Free energy of the lattice gas with at most three particles to a bond on the simple cubic lattice

The infinite simple cubic lattice has a site at each integer (x,y,z). Bonds join sites that differ by (1,0,0), (0,1,0) or (0,0,1). Each site holds n = 0 to 3 particles, and cᵢⱼ is 1 if nᵢ + nⱼ > 3 and otherwise 0. The Boltzmann weight has a factor (1 − cᵢⱼ) for each bond and (3/2)^nᵢ for each site. Z sums these weights on a box of N sites with free boundaries. Bound p = lim (ln Z)/N, which is −βf per site.

Bounds are rounded outwards (lower ones down, upper ones up). Gaps and percentages come from the printed numbers, unless stated otherwise.

Label sublattices by x + y + z mod 2, and give the states 0, 1, 2, 3 independent probabilities (2/5, 3/5, 0, 0) on sublattice 0; (4/19, 6/19, 9/19, 0) on sublattice 1, which breaks no exclusion. By Gibbs–Bogoliubov, p is at least any state's entropy plus its mean log weight, here 0.8595 + (177/190) ln(3/2), so p ≥ 1.2372.

Order the sites by z, then y, then x, and write the weight as a product of one factor W per site, which depends on that site and on a few earlier ones, its shield. Summing over the last site turns its W into a number R(shield), and so on backwards, so each site multiplies Z by between min R and max R. Moving a positive factor from some sites in one W to their translates in another leaves p unchanged, and can make R more even. Site 0 is the origin, and its shield is the first k of 1, 2, … = (−1,0,0), (0,−1,0), (0,0,−1), (1,−1,0), (0,1,−1), (1,0,−1), (1,1,−1), (2,−1,0). States that break an exclusion within the shield cannot occur, and are left out.

With nothing moved, only the sites that interact with site 0 matter.
W = (1 − c₀₁)(1 − c₀₂)(1 − c₀₃) · (3/2)^n₀. The 64 sums run from R(003) = 1 to R(000) = 1 + 3/2 + 9/4 + 27/8 = 65/8.
Hence 1 ≤ e^p ≤ 65/8, and 0.000 ≤ p ≤ 2.095.

At k = 3, move factors from 1 to 0; 2 to 0 and 3 to 0.
W = (1 − c₀₁)(1 − c₀₂)(1 − c₀₃) · (3/2)^n₀ · (17/18)^(3n₀² − n₁² − n₂² − n₃²). The 64 sums run from R(003) = 1.673 to R(333) = 4.680.
Hence, rounding outwards, 1.672 ≤ e^p ≤ 4.680, and 0.514 ≤ p ≤ 1.544.

Next, arbitrary moved factors are optimized for each side separately, the lower one by a local search. The upper bound is then the Markov entropy decomposition, which replaces the entropy per site by that of a site given its shield. Gaps are relative to Δ ≈ 1.26, the midpoint of the best bounds.
k | shield states | p ≥ | p ≤ | gap/Δ | time
3 | 64 | 1.222 | 1.436 | 17% | 0.1 s
4 | 160 | 1.222 | 1.322 | 7.9% | 0.3 s
5 | 400 | 1.222 | 1.319 | 7.7% | 0.4 s
6 | 1,200 | 1.222 | 1.279 | 4.5% | 0.8 s
7 | 2,800 | 1.222 | 1.279 | 4.5% | 2 s
8 | 8,400 | 1.222 | 1.279 | 4.5% | 7 s

Adding (1,−1,0) at k = 4 divides the gap by 2.1, while adding (2,−1,0) at k = 8 doesn't change it to the digits shown. The local search found no better lower bound with the larger shields, to the digits shown. No lower bound in the table beats the product state's, so the result is 1.2372 ≤ p ≤ 1.279. The Bethe approximation, 1.2528, is not excluded by the bounds. At k = 5, the upper bound is 2.095 with nothing moved, 1.436 with one-site factors and 1.319 with pairs, as with all factors. Leaving one site that doesn't interact with site 0 out of the k = 5 shield raises the unrounded upper bound by these shares of Δ: (1,−1,0) 0.20%, (0,1,−1) 0.20%.

The local distribution that attains the k = 8 upper bound has, uncertified, ⟨nᵢ⟩ = 0.900, against 0.932 in the product state. With the weight (3/2)^(nᵢ) changed to w^(nᵢ), w = 6/5 gives p ≤ 1.0872 and w = 15/8 gives p ≤ 1.4887. As p is convex in ln w, with slope ⟨nᵢ⟩, chords to p ≥ 1.2372 prove 0.67 ≤ ⟨nᵢ⟩ ≤ 1.13, averaged over sites. For the entropy s = p − ⟨nᵢ⟩ ln(3/2) that means 0.77 ≤ s ≤ 1.01, out of ln 4 = 1.386.